29 free fermions in a dodecomino

· A B C ·
· D E F G
H I J K ·
· L · · ·

A to L are unit squares. Spinless fermions fill the lowest 29 levels λₙ of the continuum −∇² in their union, which has hard walls. Bound each level and the total energy. Which particle numbers close a shell?

Bounds, including those on the gaps between levels, are rounded outwards (lower ones down, upper ones up). Gaps and percentages come from the printed bounds.

With area 12, the Li–Yau bound on the sum is 2π×29²/12 ≥ 440.3. Cutting the region into rectangles, and freeing each side that isn't entirely wall, lowers every level. A rectangle's levels are π² times the sum of (half-waves/length)² along x and y:

piece | size | hard on | levels/π²
ABCDEF | 3×2 | left, top | (1/6)² + (1/4)² = 13/144; (1/2)² + (1/4)² = 5/16; (1/6)² + (3/4)² = 85/144; (5/6)² + (1/4)² = 109/144; (1/2)² + (3/4)² = 13/16; (5/6)² + (3/4)² = 181/144; (7/6)² + (1/4)² = 205/144; (1/6)² + (5/4)² = 229/144; (1/2)² + (5/4)² = 29/16; (7/6)² + (3/4)² = 277/144; (5/6)² + (5/4)² = 325/144; (3/2)² + (1/4)² = 37/16; (3/2)² + (3/4)² = 45/16; (7/6)² + (5/4)² = 421/144; (1/6)² + (7/4)² = 445/144; too high: (1/2)² + (7/4)² = 53/16
G | 1×1 | right, bottom, top | (1/2)² + 1 = 5/4; (3/2)² + 1 = 13/4; too high: (1/2)² + 2² = 17/4
H | 1×1 | left, bottom, top | (1/2)² + 1 = 5/4; (3/2)² + 1 = 13/4; too high: (1/2)² + 2² = 17/4
I | 1×1 | no side | 0 + 0 = 0; 0 + 1 = 1; 1 + 0 = 1; 1 + 1 = 2; too high: 0 + 2² = 4
JK | 2×1 | right, bottom | (1/4)² + (1/2)² = 5/16; (3/4)² + (1/2)² = 13/16; (5/4)² + (1/2)² = 29/16; (1/4)² + (3/2)² = 37/16; (3/4)² + (3/2)² = 45/16; too high: (7/4)² + (1/2)² = 53/16
L | 1×1 | left, right, bottom | 1 + (1/2)² = 5/4; 1 + (3/2)² = 13/4; too high: 2² + (1/2)² = 17/4

Hard partitions raise every level:

piece | size | levels/π²
ABCDEFIJK | 3×3 | (1/3)² + (1/3)² = 2/9; (1/3)² + (2/3)² = 5/9; (2/3)² + (1/3)² = 5/9; (2/3)² + (2/3)² = 8/9; (1/3)² + 1 = 10/9; 1 + (1/3)² = 10/9; (2/3)² + 1 = 13/9; 1 + (2/3)² = 13/9; (1/3)² + (4/3)² = 17/9; (4/3)² + (1/3)² = 17/9; 1 + 1 = 2; (2/3)² + (4/3)² = 20/9; (4/3)² + (2/3)² = 20/9; 1 + (4/3)² = 25/9; (4/3)² + 1 = 25/9; (1/3)² + (5/3)² = 26/9; (5/3)² + (1/3)² = 26/9; (2/3)² + (5/3)² = 29/9; (5/3)² + (2/3)² = 29/9; (4/3)² + (4/3)² = 32/9; 1 + (5/3)² = 34/9; (5/3)² + 1 = 34/9; (1/3)² + 2² = 37/9; 2² + (1/3)² = 37/9; (2/3)² + 2² = 40/9; 2² + (2/3)² = 40/9; too high: (4/3)² + (5/3)² = 41/9
G, H, L | 1×1 | 1 + 1 = 2; too high: 1 + 2² = 5

Crouzeix–Raviart levels μₙ on triangles of diameter at most h give 1/λₙ ≤ 1/μₙ + (0.1893h)² (Liu). This proves λ₃₄ ≥ 43.9, which lets the Lehmann–Goerisch method turn 33 piecewise polynomial Ritz functions into lower bounds. Level by level, there are four lower bounds and two upper ones:

n | ≥ cut | ≥ enclosing 5×4 box | ≥ Liu | ≥ Lehmann | ≤ Ritz | ≤ partitioned
1 | 0 | 1.01 | 2.05 | 2.0608 | 2.0609 | 2.20
2 | 0.89 | 2.19 | 4.74 | 4.7803 | 4.7804 | 5.49
3 | 3.08 | 2.86 | 5.31 | 5.3316 | 5.3317 | 5.49
4 | 3.08 | 4.04 | 7.54 | 7.6075 | 7.6077 | 8.78
5 | 5.82 | 4.16 | 9.32 | 9.3923 | 9.3924 | 10.97
6 | 7.47 | 5.94 | 10.14 | 10.2096 | 10.2097 | 10.97
7 | 8.01 | 6.02 | 11.78 | 11.8589 | 11.8590 | 14.26
8 | 8.01 | 6.93 | 13.08 | 13.1845 | 13.1846 | 14.26
9 | 9.86 | 7.13 | 14.24 | 14.3436 | 14.3437 | 18.65
10 | 9.86 | 8.78 | 14.83 | 14.9393 | 14.9394 | 18.65
11 | 12.33 | 9.10 | 15.80 | 15.9114 | 15.9115 | 19.74
12 | 12.33 | 10.26 | 18.46 | 18.6327 | 18.6328 | 19.74
13 | 12.33 | 10.48 | 18.69 | 18.8568 | 18.8569 | 19.74
14 | 12.40 | 11.44 | 19.60 | 19.7392 | 19.7393 | 19.74
15 | 14.05 | 11.86 | 21.00 | 21.2354 | 21.2356 | 21.94
16 | 15.69 | 12.33 | 21.27 | 21.4516 | 21.4517 | 21.94
17 | 17.88 | 13.42 | 24.30 | 24.5655 | 24.5658 | 27.42
18 | 17.88 | 14.82 | 25.37 | 25.6917 | 25.6919 | 27.42
19 | 18.98 | 15.42 | 27.18 | 27.5422 | 27.5425 | 28.52
20 | 19.73 | 15.81 | 27.41 | 27.7562 | 27.7565 | 28.52
21 | 22.27 | 16.18 | 28.33 | 28.7125 | 28.7128 | 31.81
22 | 22.82 | 16.67 | 29.46 | 29.8553 | 29.8557 | 31.81
23 | 22.82 | 17.00 | 31.70 | 32.1594 | 32.1600 | 35.10
24 | 27.75 | 18.97 | 32.31 | 32.8053 | 32.8062 | 37.29
25 | 27.75 | 19.73 | 34.22 | 34.7229 | 34.7239 | 37.29
26 | 28.85 | 19.76 | 34.71 | 35.2418 | 35.2437 | 40.58
27 | 30.49 | 19.96 | 37.53 | 38.1569 | 38.1608 | 40.58
28 | 32.07 | 21.73 | 37.93 | 38.5771 | 38.5812 | 43.87
29 | 32.07 | 21.81 | 38.41 | 39.2021 | 39.2068 | 43.87

Below, bracketing sums the cut and partitioned columns, and the finer Liu row and the last row sum theirs. The other rows are separate runs. Rows with a polynomial degree use Lehmann–Goerisch and Ritz, on meshes that are plain or graded towards the re-entrant corners. Liu's totals are compared with the last upper bound.

method | size | total ≥ | total ≤ | gap/upper | time
bracketing | 6 and 4 pieces | 456 | 687 | 34% | –
Liu, h = 0.35 | 540 edges | 526.6 | – | 16% | 0.1 s
Liu, h = 0.088 | 9072 edges | 616.7 | – | 1.3% | 2.0 s
degree 2 | 157 functions | no bound, as Ritz value 33 is 47.26 | 665.4 | – | 20 ms
degree 3 | 379 functions | no bound, as Ritz value 33 is 44.20 | 627.8 | – | 30 ms
degree 3, graded | 889 functions | no bound, as Ritz value 33 is 44.03 | 626.4 | – | 50 ms
degree 5, graded | 4011 functions | 624.524 | 624.546 | 0.0035% | 0.5 s

With λ₃₀ ≥ 40.8601, the lower bounds' mean spacing is 1.34. The widest proved gaps follow 16 particles (at least 3.11, or 2.3 spacings), 26 particles (at least 2.91, or 2.2 spacings) and eleven particles (at least 2.72, or 2.0 spacings). Even the narrowest, after 19 particles, is at least 0.21, so all 29 levels are simple.